Bounds on the magnetization curve of the spin-1/2 Heisenberg antiferromagnet on a 1/3-depleted triangular lattice, J = (1/2, 1, 3/4)

Spins 1/2 sit on an infinite triangular lattice with 1/3 of its sites removed. Its 2D cell has four sites (A1, A2, B, C), and B(−1,0) is B shifted by (−1,0) cells. Each cell's seven bonds form three symmetry classes:
class 1, J₁ = 1/2: A1–B, A1–B(−1,0), A2–B, A2–B(−1,0) (making one-dimensional strands)
class 2, J₂ = 1: A1–C(0,−1), A2–C (making three-site paths)
class 3, J₃ = 3/4: A1–A2 (making dimers)
H = Σ J Sᵢ·Sⱼ − h Σ Sᶻᵢ counts each bond once, with ħ = 1. Bound the ground-state energy per site e at every h ≥ 0, and the field h* at which all spins become polarized.

Decimal bounds and ranges are rounded outwards (lower ends down, upper ends up), the cone's coefficient of sin²θ up and its highest h down. Gaps and the trial energy's size come from the rounded bounds.

Let c₁, c₂, c₃ be the mean of ⟨S·S⟩ over each class, and m that of ⟨Sᶻ⟩, which by site letter is m = (1/2)m(A) + (1/4)m(B) + (1/4)m(C). Then e = (1/2)c₁ + (1/2)c₂ + (3/16)c₃ − hm. A piece with total spin T has Tᶻ ≤ T, so any rising line under its levels, plotted against T, is an operator inequality in Tᶻ. Averaged over the piece's symmetry copies, it holds for these means in any state. S₁, S₂, … are a piece's spins as listed, and a sum of spins shares its letter with its quantum number.

The bond A1–B has levels −3/4, 1/4 at T = 0, 1, so c₁ ≥ max[−3/4, m(A) + m(B) − 3/4].
The bond A1–C(0,−1) likewise gives c₂ ≥ max[−3/4, m(A) + m(C) − 3/4].
The bond A1–A2 likewise gives c₃ ≥ max[−3/4, 2m(A) − 3/4].
(a) On the triangle {A1, A2, B}, T = S₁+S₂+S₃ gives S₁·S₂ + S₁·S₃ + S₂·S₃ = (1/2)T(T+1) − 9/8. Its lowest level for each T is −3/4, 3/4 at T = 1/2, 3/2, and Tᶻ averages to 2m(A) + m(B). So
  2c₁ + c₃ ≥ max[−3/4, 3m(A) + (3/2)m(B) − 3/2].
(b) On the two-arm star {C, A2, A1(0,1)}, K = S₂+S₃ and T = S₁+K give S₁·K = (1/2)T(T+1) − (1/2)K(K+1) − 3/8. Its lowest level for each T is −1, 1/2 at T = 1/2, 3/2, and Tᶻ averages to 2m(A) + m(C). So
  2c₂ ≥ max[−1, 3m(A) + (3/2)m(C) − 7/4].
(c) The two-arm star {A1, B, C(0,−1)} has the levels of (b), and Tᶻ averages to m(A) + m(B) + m(C). So
  c₁ + c₂ ≥ max[−1, (3/2)m(A) + (3/2)m(B) + (3/2)m(C) − 7/4].
(d) On the 5-site piece {A1, C(0,−1), A2, B, B(−1,0)}, K = S₄+S₅, L = S₃+K, M = S₂+L and T = S₁+M give 3S₁·M + S₃·K = (3/2)T(T+1) − (3/2)M(M+1) + (1/2)L(L+1) − (1/2)K(K+1) − 3/2. Its lowest level for each T is −4, −4, 7/2 at T = 1/2, 3/2, 5/2, and Tᶻ averages to 2m(A) + 2m(B) + m(C). So
  8c₁ + 3c₂ + 3c₃ ≥ max[−4, 15m(A) + 15m(B) + (15/2)m(C) − 61/4].

Minimizing e under these, with c₁ ≤ 1/4, c₂ ≤ 1/4, c₃ ≤ 1/4, |m(A)| ≤ 1/2, |m(B)| ≤ 1/2 and |m(C)| ≤ 1/2, gives a broken line:
h | optimal c₁, c₂, c₃ | optimal m(A), m(B), m(C) | e ≥
0 to 9/4 | −1/8, −1/2, −1/2 | 0, 1/2, 1/4 | −13/32 − (3/16)h
above 9/4 | 1/4, 1/4, 1/4 | 1/2, 1/2, 1/2 | 19/64 − (1/2)h
As e is concave in h, and its slope is at least −1/2, only the corners need proof, each by a positive combination of the inequalities:
  h = 0: e = (5/16)c₂ + (1/16)(8c₁ + 3c₂ + 3c₃) ≥ −5/32 − 1/4 = −13/32
  h = 9/4: e = (3/32)(−m(B)) + (3/8)(c₂ − m(A) − m(C)) + (3/32)(4c₁ + 2c₃ − 6m(A) − 3m(B)) + (1/16)(2c₁ + 2c₂ − 3m(A) − 3m(B) − 3m(C)) ≥ −3/64 − 9/32 − 9/32 − 7/32 = −53/64

Trial states give upper bounds. In the cone state the spins have azimuth 0° at A1, 90° at A2, 225° at B, 270° at C, advancing by 0° and 90° per cell along the axes, and one polar angle θ. So e ≤ −0.2133 sin²θ + (19/64) cos²θ − (1/2)h cos θ, which is least at cos θ ≈ 0.4900 h, up to 1.
State 1 has each class-3 bond at its lowest level with T = Tᶻ = 0, and the other spins up: c₁ = 0, c₂ = 0, c₃ = −3/4 and m = 1/4, so e ≤ −9/64 − (1/4)h.
State 2 has all spins up: c₁ = 1/4, c₂ = 1/4, c₃ = 1/4 and m = 1/2, so e ≤ 19/64 − (1/2)h.

The pieces are added one at a time below. Gaps are relative to 0.213, the size of the trial energy at h = 0. The last column is what the inequalities allow once e is at most the trial energy, before that is rounded.
h | e ≥ from bonds | with (a) | with (b) | with (c) | with (d) | e ≤ | gap | m over its saturated value
0 | −0.891 | −0.579 | −0.454 | −0.454 | −0.407 | −0.213 (cone) | 91% | ≤ 0.55
0.5 | −0.891 | −0.610 | −0.516 | −0.516 | −0.500 | −0.265 (state 1) | 110% | ≤ 0.65
1 | −0.891 | −0.672 | −0.610 | −0.602 | −0.594 | −0.390 (state 1) | 96% | ≤ 0.70
1.5 | −0.891 | −0.735 | −0.704 | −0.688 | −0.688 | −0.515 (state 1) | 81% | 0.14 to 0.84
2 | −0.891 | −0.797 | −0.797 | −0.782 | −0.782 | −0.703 (cone) | 37% | 0.29 to 1.00

Above h = 9/4 the lower bound equals the polarized state's energy, so h* ≤ 9/4. The cone is lower than that state up to h = 2.040. Small tilts εu, with u = −6, 6, 0, −5 on A1, A2, B, C and reversed with each step along the second axis, do better. As Σ(uᵢ − uⱼ)² is 144, 242 and 144 by class, they change a cell's energy by ε²/2 times hΣSᵢuᵢ² − ΣJSᵢSⱼ(uᵢ − uⱼ)² = (97/2)h − 211/2, which is negative for h < 211/97. So 2.175 ≤ h* ≤ 2.250.